Can H₇⁶⁺ as a piece of the simple cubic lattice hold together at any size?

Nuclei 1–7, each of charge 1, are fixed at (0,0,1), (0,1,1), (1,1,0), (1,1,1), (1,1,2), (2,1,1) and (2,2,1), in units of a. An electron in ℝ³, at distances r₁, …, r₇ from them, has H = −½Δ − 1/r₁ − … − 1/r₇ in atomic units. Does its ground energy E(a), plus the nuclear repulsion, ever fall below hydrogen's −0.5? If the charges are multiplied by t, below which t* does some size fall under the scaled atom's −0.5t²?

Bounds are rounded outwards (lower ones down, upper ones up), with coefficients of −1/a² rounded up and sizes after "up to" rounded down. The gap comes from the printed bounds.

The point group C₂h makes the sites within {1,7}, {2,6} and {3,5} equivalent. The repulsion is u/a with u = 6/1 + 6/1.41 + 4/1.73 + 2/2 + 2/2.24 + 1/2.83, which with exact distances is between 14.8 and 14.9. So H₇⁶⁺ can be bound only where B = a(−0.5 − E) exceeds u.

Large a. For any vector field F, ‖∇ψ + Fψ‖² ≥ 0 shows that E is above the least value of W = potential + ½div F − ½F². Take F radial, of size Z(1 − r²/(0.5a)²), within 0.5a of each nucleus Z, and zero elsewhere. There the other charges Z′, at distances xa, attract by at most Φ/a + Gr/a², with Φ = Σ Z′/x and G = Σ Z′/(x(x − 0.5)). So W ≥ −Z²/2 − Φ/a − Gr/a² + (Z²r²/2 − 2Zr)/(0.5a)². Minimizing over r leaves −Z²/2 − Φ/a − (2 + 0.25G/Z)²/(0.5a²). Outside, W is harmonic, and it jumps up on leaving a sphere, so it is no lower. With exact distances and Φ and G rounded up, E is above the least of these:
site 1: Φ = 1/1 + 1/1.41 + 2/1.73 + 1/2.24 + 1/2.83 ≈ 3.67 and G = 1/(1×0.5) + 1/(1.41×0.914) + 2/(1.73×1.23) + 1/(2.24×1.74) + 1/(2.83×2.33) ≈ 4.13, giving −0.5 − 3.67/a − 18.4/a²;
site 2: Φ = 2/1 + 2/1.41 + 1/2 + 1/2.24 ≈ 4.37 and G = 2/(1×0.5) + 2/(1.41×0.914) + 1/(2×1.5) + 1/(2.24×1.74) ≈ 6.14, giving −0.5 − 4.37/a − 25/a²;
site 3: Φ = 1/1 + 2/1.41 + 2/1.73 + 1/2 ≈ 4.07 and G = 1/(1×0.5) + 2/(1.41×0.914) + 2/(1.73×1.23) + 1/(2×1.5) ≈ 4.82, giving −0.5 − 4.07/a − 20.6/a²;
site 4: Φ = 4/1 + 2/1.41 ≈ 5.42 and G = 4/(1×0.5) + 2/(1.41×0.914) ≈ 9.55, giving −0.5 − 5.42/a − 38.6/a².

Small a. E rises with a (Lieb–Simon) from the united atom's −24.5, so B ≤ u up to a = 14.8/24 ≥ 0.61. Birman–Schwinger floors carry that on. They keep 3 shells of Sturmians a site, and overstate the attraction by giving all later shells the next one's strength, 1/4:
E(0.61) ≥ −7.84 covers a ≤ 14.8/7.34, so up to 2.
E(2) ≥ −3.55 covers a ≤ 14.8/3.05, so up to 4.8.
From 4.8 on, the large-a formula gives B ≤ 13.5 ≤ 14.8. So no size of this H₇⁶⁺ is bound. With 1 and 2 shells the steps only get to 1.9 and 3.6. It takes 2 steps with 3 shells (30 ms) and 2 steps with 4 shells (50 ms).

Charges times t, at size a/t, have t² times the energy and t³ times the repulsion, so t* = sup B/u. (Below it the cluster beats one atom and bare nuclei, though it may still break up in other ways.) The floors below use 11 shells, or where starred Neumann bracketing with a sphere around each nucleus. Between rows E rises, and a²E lies above its chord, being a minimum of functions linear in a. That gives a ceiling on B throughout the stretch from the row before. The last column, from Gaussians, is uncertified.
a | E ≥ | B ≤ | B ≤, throughout | B ≈
0.5 | −8.892 | 4.20 | 4.45 | 4.19
1 | −5.472 | 4.98 | 4.98 | 4.97
1.5 | −4.015 | 5.28 | 5.28 | 5.27
2 | −3.202 | 5.41 | 5.41 | 5.40
2.5 | −2.685 | 5.47 | 5.47 | 5.45
3 | −2.328 | 5.49 | 5.49 | 5.46
4 | −1.875 | 5.50 | 5.53 | 5.45
5 | −1.608 | 5.54 | 5.56 | 5.43
6 | −1.439 | 5.64 | 5.64 | 5.42
8 | −1.254 | 6.04 | 6.04 | 5.42
10 | −1.173 | 6.73 | 6.73 | 5.41
12 | −1.140 | 7.68 | 7.68 | 5.41
15 | −1.010* | 7.65 | 7.75 | 5.41
20 | −0.8596* | 7.20 | 7.67 | 5.41
Beyond 20, the large-a formula gives B ≤ 7.35. At a = 3 a Sturmian trial function has E ≤ −2.311, so B reaches 5.43. The ceiling 7.75 comes from 12 ≤ a ≤ 15, where B is really about 5.41, so most of the slack there is in the floors. So 5.43/14.9 ≤ t* ≤ 7.75/14.8, or t* is in [0.364, 0.524], a gap of 44% of the lower end.